Lehmann's bounds on three ¹A₁g levels of H₅³⁺ (centred square, R = 3 bohr)

Two electrons move in the continuum around fixed nuclei: H(2), H(3), H(4) and H(5) go round a square, at a distance R from H(1) at its centre, where R = 3. In atomic units Ĥ = h₁ + h₂ + 1/r₁₂, with h = −∇²/2 − 1/r_H(1) − 1/r_H(2) − 1/r_H(3) − 1/r_H(4) − 1/r_H(5). Energies omit the nuclear repulsion, 4·1/3 + 4·1/4.243 + 2·1/6 ≈ 2.609. The point group is D4h, with H(1) at (0, 0, 0) and H(2) at (3.00, 0, 0) and the others placed by symmetry. In the sector ¹A₁g (totally symmetric), the levels are E₀ ≤ E₁ ≤ …, with each multiplet counted once. Enclose the lowest few together.

Energy bounds are rounded outwards (lower ones and ρ down, upper ones up), and certified gaps are rounded up. Heights above E₀ and their percentages come from the printed bounds.

The states of h below −0.535 are counted by the eigenvalues above 1 of its Birman–Schwinger kernel. Expanding that in 1425 Sturmians, with a bound on the rest, shows that eigenvalue number 31 is at most 0.976, so there are only 30: 6×a₁g + 5×eu + 2×b₁g + 3×a₂u + 2×b₂g + 2×eg + b₂u + b₁u + a₂g. Gaussian orbitals |i⟩ approximate those, and eu + a₁g + eg more allow for correlation. Bounds on their residuals prove h ≥ Σ eᵢ|i⟩⟨i| − 0.535(1 − P), where P projects on all 35. These are the main ones used below, with their radius about the centre of charge, their mean inverse distance from each kind of centre (which shows where they sit) and their e:

orbital | √⟨r²⟩ | ⟨1/r_H(1)⟩ | ⟨1/r_H(2)⟩ | e
1a₁g | 1.77 | 0.96 | 0.35 | −1.8516
1eu | 2.96 | 0.39 | 0.42 | −1.5044
1b₁g | 3.24 | 0.34 | 0.46 | −1.3836
2a₁g | 3.06 | 0.60 | 0.41 | −1.3584
3a₁g | 3.8 | 0.34 | 0.26 | −0.8924
4a₁g | 5.4 | 0.31 | 0.23 | −0.7401

Without repulsion a configuration has its bare energy, the sum of its e. A state with an electron outside P is only known to lie above −1.8516 − 0.535 = −2.3866, a ceiling on every bound from these orbitals. Bazley's projection restores part of the repulsion: by Cauchy–Schwarz, 1/r₁₂ is at least the operator that is (Q r₁₂ Q)⁻¹ on a set Q of configurations and 0 elsewhere, so that replacement lowers every level.

Alone in Q, a configuration is lifted by 1/⟨r₁₂⟩, which is less than its true ⟨1/r₁₂⟩, while the others stay at their bare energies. The lowest few are:

sector | configuration | bare | ⟨r₁₂⟩ | bare + 1/⟨r₁₂⟩ | ⟨1/r₁₂⟩
¹A₁g | (1a₁g)² | −1.8516 − 1.8516 = −3.7032 | 2.257 | −3.26 | 0.600
¹A₁g | 1a₁g 2a₁g | −1.8516 − 1.3584 = −3.2100 | 3.118 | −2.89 | 0.503
¹A₁g | (1eu)² | −1.5044 − 1.5044 = −3.0088 | 3.669 | −2.74 | 0.434
¹A₁g | (1b₁g)² | −1.3836 − 1.3836 = −2.7672 | 4.181 | −2.53 | 0.357
¹A₁g | 1a₁g 3a₁g | −1.8516 − 0.8924 = −2.7440 | 3.912 | −2.49 | 0.318
¹A₁g | (2a₁g)² | −1.3584 − 1.3584 = −2.7168 | 3.942 | −2.46 | 0.361
¹A₁g | 1a₁g 4a₁g | −1.8516 − 0.7401 = −2.5917 | 5.282 | −2.40 | 0.263

That projection supplies a ρ ≤ Eₙ. Take the lowest n Ritz functions ψ of K correlated Gaussians, with upper bounds λ and residuals r = (Ĥ − λ)ψ. If their matrix of (Ĥ − x)(Ĥ − ρ) has k negative eigenvalues, then at least k levels lie between x and ρ, so Eₙ₋ₖ > x. That is Lehmann's bound. Even with half its kinetic energy, h is certified to stay above −2.7. So with T the electrons' kinetic energy and any s > 0, Ĥ + c ≥ (T + s)/2 for c = 5.4 + s/2. Dividing the product by Ĥ + c gives a weighted bound, in which (ρ + c)μ takes the place of ‖r‖² when x is near λ, for a certified μ ≥ 2⟨r|(T + s)⁻¹|r⟩. For comparison, "one by one" estimates the gap from applying that to single functions from the top down, each taking as its ρ the better of the result for the level above and Bazley's bound on it.

¹A₁g has 7·8/2 (a₁g⊗a₁g) + 6·7/2 (eu⊗eu) + 2·3/2 (b₁g⊗b₁g) + 3·4/2 (a₂u⊗a₂u) + 2·3/2 (b₂g⊗b₂g) + 3·4/2 (eg⊗eg) + 1·2/2 (b₂u⊗b₂u) + 1·2/2 (b₁u⊗b₁u) + 1·2/2 (a₂g⊗a₂g) = 70 configurations. With Q made from the lowest orbitals:

orbitals | size of Q | E₀ ≥ | E₁ ≥ | E₂ ≥ | E₃ ≥
1 | 1 | −3.2603 | −3.2100 | −3.0088 | −2.7672
3 | 2 | −3.2541 | −3.2100 | −2.7672 | −2.7440
4 | 3 | −3.2536 | −3.2100 | −2.7440 | −2.7264
5 | 5 | −3.2483 | −2.8301 | −2.7440 | −2.6895
7 | 7 | −3.2465 | −2.8298 | −2.7440 | −2.6883
12 | 13 | −3.2420 | −2.8253 | −2.6859 | −2.5917
17 | 23 | −3.2402 | −2.8155 | −2.6829 | −2.4865
30 | 54 | −3.2385 | −2.8120 | −2.6814 | −2.4834
32 | 60 | −3.2377 | −2.8104 | −2.6810 | −2.4832
35 | 70 | −3.2361 | −2.8042 | −2.6791 | −2.4817

Take n = 3, ρ = −2.482, s = 1 and c = 5.9. In brackets is each Ritz value's gap to its weighted lower bound, with both rounded outwards:

K | λ₀ | λ₁ | λ₂ | seconds
6 | −3.174 (0.755) | −2.733 (0.763) | −2.611 (0.789) | 0.7
12 | −3.210 (0.146) | −2.765 (0.457) | −2.644 (0.368) | 1.5
24 | −3.219 (0.035) | −2.774 (0.114) | −2.662 (0.139) | 4.1
48 | −3.2221 (0.0054) | −2.778 (0.017) | −2.666 (0.032) | 13
96 | −3.22253 (0.00077) | −2.7788 (0.0026) | −2.6671 (0.0044) | 48
192 | −3.222590 (0.000077) | −2.77894 (0.00030) | −2.66720 (0.00054) | 180

At K = 192, the certified gaps compare with the estimates from the matrix's diagonal alone:

level | ‖r‖²/(ρ − λ) | unweighted gap | μ(ρ + c)/(ρ − λ) | weighted gap | one by one
E₀ | 0.0192/0.740590 ≈ 0.026 | 0.027 | 1.65×10⁻⁵·3.418/0.740590 ≈ 7.6×10⁻⁵ | 0.000077 | 0.00012
E₁ | 0.0239/0.29694 ≈ 0.080 | 0.081 | 2.47×10⁻⁵·3.418/0.29694 ≈ 0.00028 | 0.00030 | 0.00072
E₂ | 0.0276/0.18520 ≈ 0.15 | 0.15 | 2.86×10⁻⁵·3.418/0.18520 ≈ 0.00053 | 0.00054 | 0.00053

level | leading configurations (uncertified) | best enclosure | height above E₀
E₀ | (1a₁g)² 83%, 1a₁g 2a₁g 13% | [−3.222667, −3.222590] | —
E₁ | 1a₁g 2a₁g 47%, (1eu)² 26% | [−2.77924, −2.77894] | [0.443350, 0.443727] (±0.042%)
E₂ | (1eu)² 43%, (1b₁g)² 27% | [−2.66774, −2.66720] | [0.554850, 0.555467] (±0.056%)